Extending a lower bound as orbitals are added: 8 electrons in 7 orbitals of borinic acid with its B–O bond stretched to 1.55 Å

Borinic acid (BH₃O, SMILES BO), with its B–O bond stretched from 1.33 to 1.55 Å. Bond lengths in Å: B–H3 1.17. We keep 8 electrons in 7 localized RHF/6-31G orbitals, and freeze the other 8. Filled in the mean field: 1 = sp(O), 2 = σ(B–H3), 3 = σ(B–O), 4 = p(O). Empty: 5 = p(B), 6 = σ*(B–O), 7 = σ*(B–H3).

Let a_p and b_p remove an up and a down electron from orbital p, and E_pq = a_p†a_q + b_p†b_q. Then H = Σ h_pq E_pq + ½ Σ (pq|rs) (E_pq E_rs − δ_qr E_ps) is defined by these rounded integrals, with h_pq = h_qp and (pq|rs) = (qp|rs) = (rs|pq). Any others are set to zero. That can drop small repulsion integrals. With that and the rounding, this H is only a model of the active space. Energies are in millihartree.
h11 = −4464, h22 = −2850, h33 = −4695, h44 = −4167, h55 = −2684, h66 = −3190, h77 = −2098, h12 = −48, h13 = −339, h16 = 57, h17 = 130, h23 = −92, h26 = −175, h27 = −201, h36 = 629, h37 = 1, h45 = 429, h67 = −146
(11|11) = 879, (11|22) = 242, (11|33) = 592, (11|44) = 671, (11|55) = 314, (11|66) = 465, (11|77) = 255, (22|22) = 637, (22|33) = 316, (22|44) = 255, (22|55) = 404, (22|66) = 375, (22|77) = 595, (33|33) = 806, (33|44) = 635, (33|55) = 406, (33|66) = 605, (33|77) = 340, (44|44) = 698, (44|55) = 346, (44|66) = 484, (44|77) = 271, (55|55) = 469, (55|66) = 432, (55|77) = 411, (66|66) = 543, (66|77) = 392, (77|77) = 599
(13|13) = 36, (14|14) = 76, (15|15) = 10, (16|16) = 26, (25|25) = 35, (26|26) = 24, (27|27) = 142, (34|34) = 71, (35|35) = 14, (36|36) = 145, (37|37) = 9, (45|45) = 55, (46|46) = 21, (56|56) = 33, (57|57) = 28, (67|67) = 26
(11|12) = 9, (11|13) = 43, (11|16) = 17, (11|17) = −49, (11|26) = 30, (11|27) = 29, (11|36) = −162, (11|37) = −8, (11|45) = −130, (11|67) = 24, (22|12) = −12, (22|16) = −18, (22|17) = 10, (22|27) = −50, (22|36) = 56, (22|37) = 20, (22|45) = 40, (22|67) = 20, (33|13) = 26, (33|16) = −32, (33|17) = −20, (33|26) = 37, (33|27) = 62, (33|36) = −145, (33|37) = −9, (33|45) = −74, (33|67) = 21, (44|13) = 30, (44|17) = −29, (44|26) = 28, (44|27) = 38, (44|36) = −152, (44|37) = −8, (44|45) = −123, (44|67) = 18, (55|16) = −24, (55|26) = 8, (55|27) = 74, (55|36) = 40, (55|45) = 31, (66|13) = 12, (66|16) = −29, (66|17) = −10, (66|23) = 8, (66|26) = 22, (66|27) = 72, (66|36) = −40, (66|45) = −22, (66|67) = 11, (77|12) = −11, (77|16) = −21, (77|17) = 11, (77|27) = −56, (77|36) = 56, (77|37) = 16, (77|45) = 37, (77|67) = 15
(13|16) = −20, (13|36) = −20, (13|45) = −10, (13|67) = 10, (14|15) = −26, (14|34) = 40, (14|35) = −8, (14|46) = −11, (14|56) = 9, (15|34) = −16, (16|27) = −8, (16|45) = −8, (17|36) = 16, (17|45) = 11, (23|26) = 10, (23|27) = 8, (23|67) = 9, (24|25) = 8, (25|34) = 10, (25|35) = 9, (25|56) = 16, (25|57) = 28, (26|27) = 10, (26|37) = 9, (26|67) = 19, (27|36) = 18, (27|45) = 10, (27|67) = −9, (34|46) = −22, (34|56) = 28, (34|57) = 8, (35|46) = 14, (35|56) = 14, (35|57) = 8, (36|45) = 69, (36|67) = −8, (37|67) = 13, (56|57) = 13

We have numbered the empty orbitals roughly in order of falling occupation, from a preliminary diagonalization of the whole active space. We begin with orbitals 1 to 6, dropping every term of H that has another, and then bring back orbital 7. H, E₀, the operators and the sums over orbitals always refer to the orbitals kept so far.

E₀ is the lowest energy of this finite-basis H for 8 electrons with total spin 0. ⟨H⟩ is linear in the moments γ_pq = ⟨E_pq⟩ and Γ(pq|rs) = ⟨E_pq E_rs⟩ − δ_qr γ_ps, the spin-free one- and two-electron reduced density matrices (RDMs). As H is real, we can take the state to be real, with γ_pq = γ_qp and Γ(pq|rs) = Γ(rs|pq) = Γ(qp|sr). Minimizing ⟨H⟩ over all values of the moments that meet a chosen set of necessary conditions is a semidefinite program, and gives a lower bound (the variational 2-RDM method, or bootstrap).

Our operators are the excitations E_pq, the triplet excitations M_pq = √6 b_p†a_q, the singlet pairs S_pq = b_q a_p + b_p a_q, the triplet pairs T_pq = √6 a_q a_p, the hole pairs S† and T†, and c_p = √2 a_p and c†. The square roots only clear fractions. Averaging a state over all directions of its spin leaves γ and Γ unchanged, so we always do so, for trial states too. Then γ and Γ determine the averages of our operators' products. Normal ordering gives
⟨E_pq†E_rs⟩ = δ_pr γ_qs + Γ(qp|rs)
⟨S_pq†S_rs⟩ = Γ(pr|qs) + Γ(ps|qr)
⟨T_pq†T_rs⟩ = Γ(pr|qs) − Γ(ps|qr)
For holes, add 2δ_pq w_rs + 2δ_rs w_pq − δ_ps w_rq − δ_rq w_ps to each Γ(pq|rs), where w = δ − γ.

The N-representability conditions that we impose are:
- Sum rules, two for the number of electrons and one for the total spin: Σ γ_pp = 8, Σ_r Γ(pq|rr) = 7γ_pq and Σ_r Γ(pr|rq) = −2γ_pq.
- Box bounds: 0 ≤ γ_pp ≤ 2, 0 ≤ Γ(pp|qq) ≤ 4, and any other γ is within ±1 and Γ within ±2.
- ⟨A†A⟩ ≥ 0 for each single operator A above.
- The square O†O has ⟨O†O⟩ ≥ 0 for every real combination O of the operators in a chosen basis, so that their moment matrix ⟨A†B⟩ is positive semidefinite. It has a block for each type of operator, and the constant 1 counts as type E. Complete blocks give the P (S, T), Q (S†, T†) and G (E, M) conditions.

This H is small enough to diagonalize, so we do that first. To make a trial state, we take the main kets of the exact lowest state, and optimize and round their amplitudes. This trial state, which we don't normalize, gives an upper bound. In its kets, pq creates the singlet pair a_p†b_q† + a_q†b_p†, and pp creates a_p†b_p†.
ψ = 500|11 22 33 44⟩ − 36|11 22 44 66⟩ + 31|11 22 33 45⟩ − 30|11 22 33 55⟩ − 20|11 22 36 45⟩ − 15|11 33 44 55⟩ − 9|11 26 33 44⟩ + 8|16 22 33 45⟩ − 8|22 33 44 66⟩ − 7|11 22 33 66⟩ + 6|11 22 34 56⟩ + 6|11 22 36 55⟩ − 6|11 33 44 66⟩ − 6|13 22 44 66⟩ + 4|11 22 45 66⟩ − 4|16 22 33 44⟩ + 3|11 22 36 44⟩ − 3|11 22 44 55⟩ − 3|16 22 33 55⟩ − 3|22 33 44 55⟩ + 2|11 23 44 55⟩ + 2|13 22 45 66⟩ + |11 22 55 66⟩ + |11 26 33 45⟩ − |13 22 44 55⟩ + |22 33 45 66⟩
Its energy is U ≈ −18883.662, and its correlation energy, counted from its first ket, is 30. The orbitals hold 2.00, 2.00, 1.98, 1.97, 0.03 and 0.02 electrons. By the gap we mean U minus the lower bound, and by a gain or loss a rise or fall of the lower bound. We also solve with complete blocks beforehand, and use that bound and E₀ to judge our progress and decide when to stop.

We start with these operators in the basis:
Complete blocks: M, S
The bound is then −19391.

At each step we look for single operators or small groups that would rule out the current minimizer, and shortlist them, mainly by cheap estimates that use ψ. We try each candidate by solving again, and keep the one that raises the bound most per operator. Those that we show or work through are picked afterwards: the winner, and a sample that favours large gains and violations. Choices are made before rounding, and ties or very near ties are broken arbitrarily. Gains, losses and computed bounds follow from the rounded gaps, so a very small gain or loss shows as zero. Moments, matrix entries, weights and other diagnostics are each rounded from unrounded values, so they can disagree in the last digits, or show as zero when small. Numbers are computed in floating point unless they are called proved. Proved bounds are rounded outwards, and the windows between them come from the printed numbers, as do percentages. By the minimizer we mean the optimal moments, taken near their analytic centre if they aren't unique.

The dual solution is a certificate: it writes ⟨H⟩ as the bound plus nonnegative terms, such as weighted squares. A term's slack is its value in ψ, so the slacks add up to the gap and show where the bound, or ψ, falls short. In a tight certificate, an operator's square can therefore have a large weight only if the operator nearly annihilates ψ. A certificate's split into squares isn't unique, so squares that we quote in different places can come from different splits. If a square averages to −v at the minimizer, forcing it up to zero should raise the bound by about kv²/2, where k is its stiffness. A new operator often gains more than that, since it allows other squares too. One extra solve gives the stiffness of every square: 1/k = gᵀ(∇²Φ)⁻¹g, where g is the gradient of that average with respect to the independent moments, and Φ = −μ Σ log det is the interior-point solver's barrier, summed over the blocks and scalar inequalities, at the central path's point with μ = gap/200.

Step 1. The gap is 507. We try 12 candidates, and show 7.
Slack in each block or other part of the certificate, leaving out any that rounds to zero: single operators 1, M 351, S 155.
(a) The minimizer has γ66 = 0.94 (0.02 in ψ) and Γ(23|62) = 1.21 (0.00 in ψ; coefficient 20 in ⟨H⟩, counting every term with this moment). For A = T26† and B = T23†,
⟨A†A⟩ = 6 − 3γ22 − 3γ66 + Γ(22|66) − Γ(26|62) = 0.07
⟨A†B⟩ = −3γ36 + Γ(22|36) − Γ(23|62) = −2.46, ⟨B†B⟩ = 6 − 3γ22 − 3γ33 + Γ(22|33) − Γ(23|32) = 0.89
So O = A + 0.8B has ⟨O†O⟩ = −3.3, against 0.01 in ψ.
Adding T23† and T26† would give the enlarged matrix the lowest eigenvalue −2.0, whose eigenvector's square has stiffness 83, which suggests a gain of 166. They gain 114.
(b) The minimizer has Γ(22|36) = −1.17 (−0.01 in ψ; coefficient 112 in ⟨H⟩), Γ(11|36) = 1.14 (−0.01 in ψ; coefficient −324 in ⟨H⟩), Γ(22|22) = 0.68 (2.00 in ψ), γ11 = 1.51, γ22 = 1.34, γ66 = 0.94, Γ(11|11) = 1.03, Γ(11|22) = 2.19 and Γ(36|63) = −0.55. For O = E36 + 0.8 E22 − 0.7 E11,
⟨O†O⟩ = [γ66 + Γ(36|63)] + 0.64[γ22 + Γ(22|22)] + 0.49[γ11 + Γ(11|11)] + 1.6Γ(22|36) − 1.4Γ(11|36) − 1.12Γ(11|22) = 0.39 + 1.29 + 1.24 − 1.87 − 1.60 − 2.45 = −3.00, against 0.07 in ψ.
Adding E11, E22 and E36 would give eigenvalue −1.4 and stiffness 250, so we expect 245. They gain 209.
Gains from other candidates: E22, E36 and E44 → 207; S14†, S34† and S46† → 40; T13† and T16† → 107; T14†, T34† and T46† → 129; T15†, T34† and T46† → 125.
We keep E11, E22 and E36. To see why E22 and E11 go together, note that E22|11 22 33 44⟩ = E11|11 22 33 44⟩. So this ket of ψ is annihilated by E22 − E11. Its square averages to 0.007 in ψ, against 4.0 for E22 alone. The new certificate has E11 in the square of E36 + 0.94 E22 − 0.76 E11, with weight 111, and its cross terms with E11 supply −167 of the coefficient −324 of Γ(11|36) in ⟨H⟩.

Step 2. The gap is 297.9. We try 23 candidates, and show 8.
Terms with most slack, taking at most one from each block: the square of M56 + 0.72 M46 − 0.68 M53 + 0.26 M51 + … with weight 38 has 113; the square of S66 − 0.91 S36 + 0.76 S44 + 0.69 S33 + … with weight 11 has 58.
(a) The minimizer has Γ(36|45) = −1.14 (−0.18 in ψ; coefficient 138 in ⟨H⟩), γ44 = 1.50, γ66 = 0.64, Γ(36|63) = −0.29 and Γ(45|54) = −0.23. For O = E36 + 0.7 E54,
⟨O†O⟩ = [γ66 + Γ(36|63)] + 0.49[γ44 + Γ(45|54)] + 1.4Γ(36|45) = 0.35 + 0.62 − 1.60 = −0.63, against 0.76 in ψ.
Adding E54 would give eigenvalue −0.83 and stiffness 230, so we expect 79. It gains 117.2.
(b) The minimizer has Γ(16|22) = 0.43 (−0.02 in ψ; coefficient −36 in ⟨H⟩) and Γ(22|22) = 0.83 (2.00 in ψ). For A = E16, B = E22 and C = E11,
⟨A†A⟩ = γ66 + Γ(16|61) = 0.11
⟨A†B⟩ = Γ(16|22) = 0.43, ⟨B†B⟩ = γ22 + Γ(22|22) = 2.24
⟨A†C⟩ = γ16 + Γ(11|16) = 0.00, ⟨B†C⟩ = Γ(11|22) = 2.45, ⟨C†C⟩ = γ11 + Γ(11|11) = 3.24
So O = A − 0.7B + 0.5C has ⟨O†O⟩ = −0.30, against 0.17 in ψ.
Adding E16 would give eigenvalue −0.17 and stiffness 140, so we expect 2.0. It gains 2.1.
(c) The minimizer has Γ(36|44) = 1.00 (0.01 in ψ; coefficient −304 in ⟨H⟩), Γ(44|44) = 1.00 and Γ(44|45) = 0.36. For O = E36 + 0.6 E54 − 0.4 E44,
⟨O†O⟩ = [γ66 + Γ(36|63)] + 0.36[γ44 + Γ(45|54)] + 0.16[γ44 + Γ(44|44)] + 1.2Γ(36|45) − 0.8Γ(36|44) − 0.48Γ(44|45) = 0.35 + 0.46 + 0.40 − 1.37 − 0.80 − 0.17 = −1.13, against 1.1 in ψ.
Adding E44 and E54 would give eigenvalue −1.3 and stiffness 200, so we expect 169. They gain 188.2, and separately they gain 71.6 and 117.2.
Gains from other candidates: E44, E54 and E55 → 231.7; E55 → 76.8; E63 → 32.6; T34† and T46† → 72.0; T34†, T46† and T56† → 93.4.
We keep E54, which moves an electron from p(O) to p(B). The new certificate has E54 in the square of E36 + 0.8 E22 − 0.68 E11 + 0.42 E54, with weight 136, and its cross terms with E54 supply 115 of the coefficient 138 of Γ(36|45) in ⟨H⟩.

In tables, O combines the new operators, and perhaps some already in the basis, so that its square has a negative average at the minimizer.

Steps 3 to 16, showing only what we keep:
step | gap | add | O | ⟨O†O⟩ | in ψ | gain
3 | 180.7 | E55 | E36 + 0.8 E55 − 0.4 E11 | −0.86 | 0.64 | 94.8
4 | 85.9 | E45 | E45 + 0.9 E36 − 0.8 E11 + 0.8 E22 + 0.5 E54 | −0.53 | 0.34 | 24.1
5 | 61.8 | 1 | E22 + E36 + 0.8 E55 − 2 | −0.24 | 0.026 | 22.0
6 | 39.8 | E63 | E36 + 0.2 E54 + 0.2 E63 | −0.042 | 0.063 | 18.4
7 | 21.43 | E26 | E45 − 0.9 E26 + 0.5 E55 − 0.2 E11 + 0.2 E54 + 0.1 E63 | −0.060 | 0.11 | 1.88
8 | 19.55 | E66 | E45 − 0.9 E36 − 0.8 E11 + 0.7 E22 + 0.6 E66 | −0.037 | 0.019 | 1.91
9 | 17.64 | E16 | E16 − 0.1 E54 | −0.028 | 0.011 | 1.97
10 | 15.67 | S22†, S55†, S66† | S22† + 0.1 S55† + 0.1 S66† | −0.057 | 0.050 | 3.46
11 | 12.21 | S33†, S44† | S33† + 0.7 S44† + 0.1 S66† | −0.068 | 0.013 | 2.29
12 | 9.92 | S11† | S11† + 0.9 S33† + 0.1 S66† | −0.040 | 0.0039 | 1.08
13 | 8.84 | S13† | S13† + 0.9 S44† + 0.1 S55† | −0.023 | 0.011 | 1.16
14 | 7.68 | E61 | E45 + 0.3 E66 + 0.1 E63 + 0.08 E54 − 0.07 E11 − 0.05 E61 | −0.0018 | 0.0033 | 0.77
15 | 6.91 | E62 | E26 + 0.7 E11 − 0.65 E22 − 0.5 E55 + 0.06 E62 + 0.03 E54 | −0.0034 | 0.015 | 0.43
16 | 6.48 | S23† | S23† + 0.9 S44† + 0.1 S55† | −0.021 | 0.0090 | 0.34

With 21 operators added, the gap is 6.14. We stop here to keep the program small. We try removing each operator in turn, and drop 14 that add little. We keep these, with a gap of 6.49:
Block E: 1, E11, E16, E22, E26, E36, E45, E54, E55, E61, E62, E63, E66
Block M: all but M22
Block S: S22, S33, S34, S44, S45, S55, S56, S66
Block S†: S11†, S13†, S22†, S23†, S33†, S44†, S55†, S66†

The sum-of-squares certificate for the conditions that we chose, rounded to rational numbers and verified in exact arithmetic, proves E₀ ≥ −18890.16.

With the trial state, we have proved −18890.16 ≤ E₀ ≤ −18883.66, a window of 6.50, or 22% of ψ's correlation energy. Our earlier diagonalization gave E₀ ≈ −18883.81, so the lower bound is off by 6.35 and the upper by 0.15.

Now bring back orbital 7, σ*(B–H3). That can lower E₀, so the last lower bound need not hold.

As before, we first diagonalize H, solve with complete blocks, and make a trial state:
ψ = 200|11 22 33 44⟩ − 17|11 33 44 77⟩ − 15|11 22 44 66⟩ + 13|11 22 33 45⟩ − 12|11 22 33 55⟩ − 8|11 22 36 45⟩ − 6|11 33 44 55⟩ − 4|11 26 33 44⟩ − 3|11 22 33 66⟩ + 3|11 22 34 56⟩ + 3|16 22 33 45⟩ − 3|22 33 44 66⟩ + 2|11 22 36 55⟩ + 2|11 22 45 66⟩ + 2|11 23 44 67⟩ − 2|11 27 33 44⟩ − 2|11 33 44 66⟩ − 2|13 22 44 66⟩ − 2|16 22 33 44⟩ + |11 22 36 44⟩ + |11 22 37 44⟩ − |11 27 33 45⟩ − |11 33 45 77⟩ + |11 36 45 77⟩ + |11 44 66 77⟩ + |13 22 45 66⟩ − |16 22 33 55⟩ + |16 27 33 44⟩ − |17 22 33 45⟩ − |17 22 36 44⟩
Its energy is U ≈ −18896.450, and its correlation energy, counted from its first ket, is 42. The orbitals hold 2.00, 1.98, 1.98, 1.97, 0.03, 0.03 and 0.02 electrons, each rounded separately.

With the basis that we have, the bound is −23498.

No operator in the basis acts on the new orbital yet. So for as long as box bounds account for over 30% of the gap, we try whole classes of operators that do, and keep the class that gains most per operator if it closes at least a fifth of the gap. The gap is 4602.
Slack by part: box bounds 4303, single operators 6, E 116, M 143, S† 34.
Terms with most slack: 169(2 − Γ(27|77)) has 339; 157(2 − Γ(22|27)) has 318.
The off-diagonal moments that lower the minimizer's energy most, relative to ψ, are Γ(36|44) = 1.37 (0.00 in ψ; coefficient −304 in ⟨H⟩), Γ(27|55) = −2 (0.00 in ψ; coefficient 148 in ⟨H⟩), Γ(27|66) = −2 (0.00 in ψ; coefficient 144 in ⟨H⟩) and Γ(27|27) = −2 (−0.17 in ψ; coefficient 142 in ⟨H⟩).
add | gain
E17, E27, E37, E47, E57, E67 | 1910
E17, E27, E37, E47, E57, E67, E71, E72, E73, E74, E75, E76, E77 | 3750
E71, E72, E73, E74, E75, E76 | 1812
M17, M27, M37, M47, M57, M67 | 3329
M17, M27, M37, M47, M57, M67, M71, M72, M73, M74, M75, M76, M77 | 4179
M71, M72, M73, M74, M75, M76 | 2603
S17, S27, S37, S47, S57, S67, S77 | 1692
S17†, S27†, S37†, S47†, S57†, S67†, S77† | 1999
T17, T27, T37, T47, T57, T67 | 115
T17†, T27†, T37†, T47†, T57†, T67† | 33
We keep M17, M27, M37, M47, M57 and M67.

The gap is 1273.
Terms with most slack: 142(2 + Γ(27|27)) has 260; 73(2 − Γ(37|76)) has 147.
Off the diagonal, the energy is lowered most by Γ(36|44) = 1.36 (0.00 in ψ; coefficient −304 in ⟨H⟩), γ67 = 1 (0.00 in ψ; coefficient −292 in ⟨H⟩) and Γ(27|27) = −2 (−0.17 in ψ; coefficient 142 in ⟨H⟩).
add | gain
E17, E27, E37, E47, E57, E67 | 524
E17, E27, E37, E47, E57, E67, E71, E72, E73, E74, E75, E76, E77 | 1240
E71, E72, E73, E74, E75, E76 | 362
M71, M72, M73, M74, M75, M76 | 628
M71, M72, M73, M74, M75, M76, M77 | 850
S17, S27, S37, S47, S57, S67, S77 | 722
S17†, S27†, S37†, S47†, S57†, S67†, S77† | 778
T17, T27, T37, T47, T57, T67 | 167
T17†, T27†, T37†, T47†, T57†, T67† | 105
We keep M71, M72, M73, M74, M75, M76 and M77.

Steps 1 to 5, showing only what we keep:
step | gap | add | O | ⟨O†O⟩ | in ψ | gain
1 | 423 | E77 | E36 + 0.9 E77 + 0.8 E63 | −2.1 | 1.1 | 374
2 | 49.4 | E27 | E27 + 0.7 E36 + 0.3 E54 + 0.2 E63 | −0.26 | 0.16 | 10.9
3 | 38.5 | E17 | E17 + 0.6 E36 + 0.2 E54 + 0.2 E63 | −0.21 | 0.083 | 10.2
4 | 28.31 | E72 | E27 + 0.2 E55 + 0.1 E72 − 0.05 E61 + 0.05 E63 | −0.020 | 0.0082 | 4.39
5 | 23.92 | S77 | S77 + 0.7 S55 + 0.2 S22 | −0.093 | 0.043 | 2.86

Step 6. The gap is 21.06. We try 31 candidates, and show 7.
Terms with most slack: the square of E22 + 0.94 E36 + 0.9 E77 − 1.84 + … with weight 211 has 2.8; the square of M55 − 0.97 M36 − 0.91 M27 − 0.79 M45 + … with weight 13 has 2.1; the square of S77 + 0.51 S55 + 0.4 S66 + 0.17 S22 + … with weight 42 has 0.9.
(a) The minimizer has Γ(56|57) = −0.018 (0.000 in ψ; coefficient 26 in ⟨H⟩), Γ(25|25) = −0.19 (−0.06 in ψ; coefficient 35 in ⟨H⟩), Γ(67|76) = −0.017 (0.000 in ψ; coefficient 26 in ⟨H⟩), Γ(22|22) = 1.95, Γ(26|27) = −0.037, Γ(55|55) = 0.036 and Γ(66|77) = 0.025. For O = S67 + 0.7 S55 + 0.1 S22,
⟨O†O⟩ = [Γ(66|77) + Γ(67|76)] + 0.98Γ(55|55) + 0.02Γ(22|22) + 2.8Γ(56|57) + 0.4Γ(26|27) + 0.28Γ(25|25) = 0.008 + 0.035 + 0.039 − 0.050 − 0.015 − 0.053 = −0.036, against 0.033 in ψ.
Adding S67 would give eigenvalue −0.045 and stiffness 390, so we expect 0.39. It gains 0.78.
(b) The minimizer has Γ(36|45) = −0.24 (−0.18 in ψ; coefficient 138 in ⟨H⟩) and Γ(17|36) = −0.13 (−0.02 in ψ; coefficient 32 in ⟨H⟩). For A = E36, B = E54, C = E63 and D = E71,
⟨A†A⟩ = γ66 + Γ(36|63) = 0.0474
⟨A†B⟩ = Γ(36|45) = −0.2391, ⟨B†B⟩ = γ44 + Γ(45|54) = 1.95
⟨A†C⟩ = Γ(36|36) = −0.171, ⟨B†C⟩ = Γ(36|54) = 0.046, ⟨C†C⟩ = γ33 + Γ(36|63) = 1.97
⟨A†D⟩ = Γ(17|36) = −0.128, ⟨B†D⟩ = Γ(17|54) = 0.02, ⟨C†D⟩ = Γ(17|63) = 0.02, ⟨D†D⟩ = γ11 + Γ(17|71) = 1.97
So O = A + 0.12B + 0.1C + 0.06D has ⟨O†O⟩ = −0.0030, against 0.012 in ψ.
Adding E71 would give eigenvalue −0.010 and stiffness 5500, so we expect 0.28. It gains 1.62.
Gains from other candidates: E33 → 1.43; E44 → 1.43; E67 → 1.30; S12† → 0.17; S77† → 1.26.
We keep E71, which moves an electron from sp(O) to σ*(B–H3).

Step 7. The gap is 19.44. We try 32 candidates, and show 8.
Off the diagonal, the energy is lowered most by Γ(11|45) = 0.29 (0.23 in ψ; coefficient −260 in ⟨H⟩), Γ(44|45) = 0.17 (0.12 in ψ; coefficient −246 in ⟨H⟩) and Γ(33|45) = 0.29 (0.23 in ψ; coefficient −148 in ⟨H⟩).
add | lowest eigenvector of the enlarged matrix | eigenvalue −v | eigenvector's square in ψ | k | kv²/2 | gain
E33 | 0.5 E33 + 0.5 E27 + 0.4 E66 − 0.3 E22 + … | −0.023 | 0.0062 | 2700 | 0.71 | 1.67
E44 | 0.6 E27 − 0.4 E44 − 0.3 E16 + 0.3 E26 + … | −0.015 | 0.0062 | 2800 | 0.32 | 1.67
E73 | 0.7 E26 − 0.5 E16 + 0.3 E36 + 0.03 E73 + … | −0.0021 | 0.0089 | 6200 | 0.01 | 0.08
S35 | 0.9 S56 + 0.3 S35 + 0.09 S34 | −0.0072 | 0.0053 | 1800 | 0.05 | 0.17
S67 | 0.7 S67 + 0.7 S55 + 0.3 S45 + 0.08 S22 + … | −0.043 | 0.016 | 400 | 0.37 | 0.70
S67† | 0.6 S23† + 0.5 S22† + 0.5 S44† + 0.07 S67† + … | −0.0084 | 0.030 | 4700 | 0.17 | 0.29
S77† | 0.9 S22† + 0.2 S33† − 0.1 S44† + 0.1 S77† + … | −0.035 | 0.021 | 1600 | 1.0 | 1.31
T35†, T46†, T56† | 0.8 T35† + 0.6 T46† + 0.05 T56† | −0.038 | 0.0065 | 670 | 0.48 | 1.14
We keep E33, which counts the electrons in σ(B–O). The sum E33 + E66 counts the electrons in σ(B–O) and σ*(B–O) together, and that number fluctuates much less than its parts: its variance is 0.0044 in ψ, against 0.033 for E33 alone. The new certificate has E33 in the square of E66 + 0.92 E33 + 0.58 E45 − 2.28 + …, with weight 68.

Step 8. The gap is 17.77. We try 31 candidates, and show 10.
(a) The minimizer has Γ(55|67) = 0.034 (0.000 in ψ; coefficient 0 in ⟨H⟩) and Γ(56|75) = −0.034 (0.000 in ψ; coefficient 26 in ⟨H⟩). For A = T56, B = T57 and C = T25,
⟨A†A⟩ = Γ(55|66) − Γ(56|65) = 0.06
⟨A†B⟩ = Γ(55|67) − Γ(56|75) = 0.068, ⟨B†B⟩ = Γ(55|77) − Γ(57|75) = 0.02
⟨A†C⟩ = Γ(25|56) − Γ(26|55) = −0.07, ⟨B†C⟩ = Γ(25|57) − Γ(27|55) = 0.00, ⟨C†C⟩ = Γ(22|55) − Γ(25|52) = 0.15
So O = A − B + 0.4C has ⟨O†O⟩ = −0.088, against 0.025 in ψ.
Adding T25, T56 and T57 would give eigenvalue −0.043 and stiffness 410, so we expect 0.38. They gain 0.69.
(b) The minimizer has Γ(25|25) = −0.18 (−0.06 in ψ; coefficient 35 in ⟨H⟩) and Γ(22|22) = 1.958 (1.981 in ψ). For A = S22†, B = S55† and C = S77†,
⟨A†A⟩ = 4 − 4γ22 + 2Γ(22|22) = 0.051
⟨A†B⟩ = 2Γ(25|25) = −0.35, ⟨B†B⟩ = 4 − 4γ55 + 2Γ(55|55) = 3.80
⟨A†C⟩ = 2Γ(27|27) = −0.41, ⟨B†C⟩ = 2Γ(57|57) = 0.03, ⟨C†C⟩ = 4 − 4γ77 + 2Γ(77|77) = 3.95
So O = A + 0.1B + 0.1C has ⟨O†O⟩ = −0.023, against 0.021 in ψ.
Adding S77† would give eigenvalue −0.034 and stiffness 1600, so we expect 0.92. It gains 1.38.
Gains from other candidates: E13 → 0.71; E32 → 0.42; E37 → 0.70; E67 → 1.20; E76 → 0.89; S37 → 0.05; S67 → 0.75; S12† → 0.09.
We keep S77†, which puts a singlet pair into σ*(B–H3). Note that S22†|11 33 44 77⟩ = S77†|11 22 33 44⟩. These kets have amplitudes −17 and 200 in ψ, so they cancel in S22† + 0.085 S77†. Its square averages to 0.0041 in ψ, against 0.032 for S22† alone. The new certificate has S77† in the square of S22† + 0.22 S23† + 0.15 S33† + 0.1 S77† + …, with weight 75, and its cross terms with S77† supply 30 of the coefficient 142 of Γ(27|27) in ⟨H⟩.

Step 9. The gap is 16.39. We try 31 candidates, and show 8.
add | eigenvector | −v | in ψ | k | kv²/2 | gain
E13 | 0.6 E13 − 0.4 E16 + 0.4 E45 + 0.4 E27 + … | −0.0071 | 0.0031 | 4200 | 0.11 | 0.57
E43, E56, E57 | 0.7 E56 + 0.5 E57 + 0.5 E43 | −0.035 | 0.0090 | 1400 | 0.86 | 1.35
E67 | 0.7 E67 − 0.4 E55 + 0.4 E26 − 0.3 E45 + … | −0.027 | 0.013 | 1300 | 0.47 | 0.97
S25 | S56 + 0.3 S25 + 0.1 S34 | −0.0037 | 0.0082 | 3900 | 0.03 | 0.05
S27 | 0.7 S27 + 0.5 S66 + 0.4 S55 + 0.2 S45 + … | −0.026 | 0.0056 | 1200 | 0.41 | 0.97
S67 | 0.7 S67 + 0.6 S55 + 0.3 S45 + 0.1 S66 + … | −0.035 | 0.010 | 490 | 0.30 | 0.45
S12† | 0.7 S12† + 0.4 S11† − 0.4 S13† − 0.3 S22† + … | −0.0077 | 0.00085 | 1100 | 0.03 | 0.13
T17†, T45† | 0.8 T45† − 0.6 T17† | −0.033 | 0.0038 | 490 | 0.27 | 0.41
We keep E67, which moves an electron from σ*(B–H3) to σ*(B–O). Since E67 takes an electron from the nearly empty σ*(B–H3), it nearly annihilates ψ, and its square averages to only 0.015 there. The new certificate has E67 in the square of E67 − 0.76 E55 + 0.59 E26 + 1.92 + …, with weight 31, and its cross terms with E67 supply 36 of the coefficient 38 of Γ(26|76) in ⟨H⟩.

Steps 10 to 14, showing only what we keep:
step | gap | add | O | ⟨O†O⟩ | in ψ | gain
10 | 15.42 | E32 | E32 + 0.9 E67 + 0.4 E26 | −0.019 | 0.022 | 1.09
11 | 14.33 | S27 | S27 + 0.6 S55 + 0.4 S45 + 0.05 S22 | −0.018 | 0.0047 | 0.56
12 | 13.77 | E13 | E13 + 0.8 E67 + 0.5 E32 − 0.3 E11 + 0.29 E33 + 0.2 E45 | −0.0047 | 0.011 | 0.61
13 | 13.16 | S67 | S67 + 0.7 S55 + 0.5 S45 | −0.029 | 0.0061 | 0.50
14 | 12.66 | S45† | S44† − 0.9 S22† − 0.6 S45† − 0.1 S77† | −0.024 | 0.0061 | 0.43

With 27 operators added, the gap is 12.23. We stop here to keep the program small. We try removing each operator in turn, and drop E11, M21, M71, M74, S34 and S56, which add little. The gap is then 12.75.

The sum-of-squares certificate for the conditions that we chose, rounded to rational numbers and verified in exact arithmetic, proves E₀ ≥ −18909.20. These are some of its main squares:
weight | operator | slack
405 | E36 + 0.4 E22 + 0.38 E77 − 0.61 + … | 0.9
205 | E22 + 0.93 E77 + 0.52 E45 − 2.17 + … | 1.4
111 | M77 + 0.7 M11 + 0.6 M66 + 0.56 M55 + … | 0.4
106 | M36 − 0.35 M66 + 0.18 M16 + 0.15 M44 + … | 0.6
100 | S22† + 0.16 S23† + 0.1 S33† + 0.09 S77† + … | 0.5
The sum E22 + E77 counts the electrons in σ(B–H3) and σ*(B–H3) together, and that number fluctuates much less than its parts: its variance is 0.0048 in ψ, against 0.034 for E22 alone.

With the trial state, we have proved −18909.20 ≤ E₀ ≤ −18896.45, a window of 12.75, or 30% of ψ's correlation energy. Our earlier diagonalization gave E₀ ≈ −18897.54, so the lower bound is off by 11.66 and the upper by 1.09.

Here is a summary, with the gaps that complete blocks would leave, alone and with the T1 and T2 conditions (⟨O†O + OO†⟩ ≥ 0 for every cubic O):
orbitals | operators kept | gap | with P, Q and G | with T1 and T2 too
6 | 64 | 6.49 | 1.094 | 0.157
7 | 85 | 12.75 | 4.50 | 1.162